Density-matrix conditions for a seven-site cluster with 11 bonds in the Hubbard model

The seven sites have one orbital each, and the 11 bonds are 1–2–…–7, 1–3, 1–5, 1–7, 2–5 and 2–7. The Hamiltonian is H = −t Σ hᵢⱼ + Σ εᵢnᵢ + U Σ nᵢ↑nᵢ↓, where hᵢⱼ = Σσ (c†ᵢσ cⱼσ + h.c.) hops along a bond. Here t = 1 and U = 2, so energies are in units of t. The site energy εᵢ is 2 on sites 3 and 7, and 0 elsewhere.

We bound E₀, the lowest energy of this finite lattice model with seven electrons and any spin, by minimizing ⟨H⟩ under conditions that every two-electron density matrix obeys. The dual solutions are verified in interval arithmetic.

Bounds are rounded outwards (lower ones down, upper ones up). Gaps, gains and their percentages come from the printed numbers.

The one-electron levels are −3, −0.562, −0.414, 1 (twice), 2.414 and 3.562, so seven free electrons leave an open shell, with one in the two orbitals at 1. The best determinant found gives E₀ ≤ −3.099 and a Lanczos vector of spin 1/2 over 1225 determinants gives E₀ ≤ −3.379, a correlation energy of 0.280.

Averaged over spin rotations and the four permutations of the sites that preserve H, the one- and two-electron density matrices have 245 distinct entries, which fix ⟨H⟩ and are tied by ⟨Σnᵢ⟩ = 7 and ⟨c†c(Σnᵢ − 7)⟩ = 0. Condition D asks for ⟨A†A⟩ ≥ 0 for every combination A of products cc, which gives blocks of 28 singlet and 21 triplet pairs. Alone, it lets all 21 electron pairs take the ground state of two electrons with the one-body terms divided by 6. That energy is at least −0.8453 for a singlet and −0.5936 for a triplet, so E₀ ≥ 21×(−0.8453) = −17.7513. This puts 6.46 electrons in one orbital.

Q does the same for c†c†, and G for c†c less a constant, with 49 charge and 49 spin operators. T1 and T2 ask for ⟨A†A + AA†⟩ ≥ 0 with A made of ccc or of c†cc, in which three-electron terms cancel; T2 has 343 spin-½ and 147 spin-3/2 operators. Symmetry splits the blocks further.

conditions | largest block | seconds | E₀ ≥ | gap/correlation energy
DQ | 14 | 0.1 | −3.939 | 200%
DG | 21 | 0.2 | −3.620 | 86%
DQG | 21 | 0.2 | −3.512 | 48%
DQG + T1 | 40 | 0.4 | −3.435 | 20%
DQG + T2 terms within a bond | 31 | 0.3 | −3.512 | 48%
DQG + T2 terms on any two sites | 55 | 0.4 | −3.499 | 43%
DQG + T1 + T2 | 124 | 2.4 | −3.406 | 9.6%
DQG at Sᶻ = ½, without the spin average | 41 | 1.1 | −3.451 | 26%

The optima found violate the missing conditions by these lowest eigenvalues, for A with a unit vector of coefficients over distinct products of spin orbitals.

optimum | Q (singlet, triplet) | G (charge, spin) | T1 (spin ½, 3/2) | T2 (spin ½, 3/2)
D | −2.4, −2.4 | −2.6, −16 | −2.4, −2.4 | −16, −16
DQ | imposed | −0.15, −0.14 | −0.054, −0.030 | −0.21, −0.16
DG | −0.042, −0.017 | imposed | −0.040, −0.025 | −0.059, −0.037
DQG | imposed | imposed | −0.019, −0.017 | −0.023, −0.018
DQG + T1 | imposed | imposed | imposed | −0.0069, −0.0049

A most violated T2 operator at the DQG optimum has 1%, 47% and 52% of its weight on one, two and three sites. Of the 0.106 that T1 and T2 gain together, T1 alone brings 73% and T2 within bonds 0%. Taking one block out of DQG lowers its unrounded bound by 0.133 for G's spin block, 0.125 for D's singlets, 0.056 for Q's singlets, 0.020 for G's charge block, 0.005 for Q's triplets and 0.001 for D's triplets. Some of the uncertified optimal moments compare with the symmetry-averaged trial state's as follows.

moment | DQ | DQG | all five | trial state
⟨n₁⟩ | 1.038 | 1.134 | 1.204 | 1.243
⟨n₃⟩ | 0.642 | 0.562 | 0.526 | 0.509
⟨n₄⟩ | 1.266 | 1.274 | 1.257 | 1.244
⟨n₅⟩ | 1.108 | 1.060 | 1.025 | 1.006
⟨n₁↑n₁↓⟩ | 0.129 | 0.218 | 0.270 | 0.293
⟨n₃↑n₃↓⟩ | 0.016 | 0.028 | 0.035 | 0.037
⟨n₄↑n₄↓⟩ | 0.296 | 0.338 | 0.333 | 0.326
⟨n₅↑n₅↓⟩ | 0.180 | 0.199 | 0.193 | 0.188
⟨h₁₂⟩ | 0.974 | 0.732 | 0.576 | 0.486
⟨h₁₃⟩ | 0.717 | 0.755 | 0.788 | 0.808
⟨h₁₅⟩ | 0.266 | 0.276 | 0.259 | 0.243
⟨h₃₄⟩ | 1.010 | 0.920 | 0.852 | 0.813
⟨h₄₅⟩ | 1.117 | 1.175 | 1.248 | 1.293
⟨S₁·S₂⟩ | −0.202 | −0.031 | 0.052 | 0.091
⟨S₁·S₃⟩ | −0.143 | −0.097 | −0.090 | −0.091
⟨S₁·S₅⟩ | −0.016 | −0.035 | −0.015 | −0.018
⟨S₃·S₄⟩ | −0.235 | −0.123 | −0.098 | −0.084
natural occupation 3 | 1.947 | 1.914 | 1.924 | 1.931
natural occupation 4 | 0.551 | 0.768 | 0.916 | 1.000
natural occupation 5 | 0.494 | 0.322 | 0.171 | 0.079

As the electron number N varies, the first three rungs give these lower bounds.

N | best determinant | trial spin | E₀ ≤ | DQ | DG | DQG | last gap/correlation energy
3 | −5.904 | 1/2 | −5.990 | −6.135 | −6.020 | −6.020 | 35%
4 | −6.184 | 1 | −6.288 | −6.479 | −6.336 | −6.327 | 38%
5 | −5.689 | 1/2 | −5.959 | −6.321 | −6.064 | −6.020 | 23%
6 | −4.856 | 0 | −5.198 | −5.692 | −5.277 | −5.246 | 14%
7 | −3.099 | 1/2 | −3.379 | −3.939 | −3.620 | −3.512 | 48%
8 | −1.215 | 0 | −1.391 | −1.818 | −1.644 | −1.510 | 68%
9 | 1.198 | 1/2 | 0.976 | 0.669 | 0.743 | 0.930 | 21%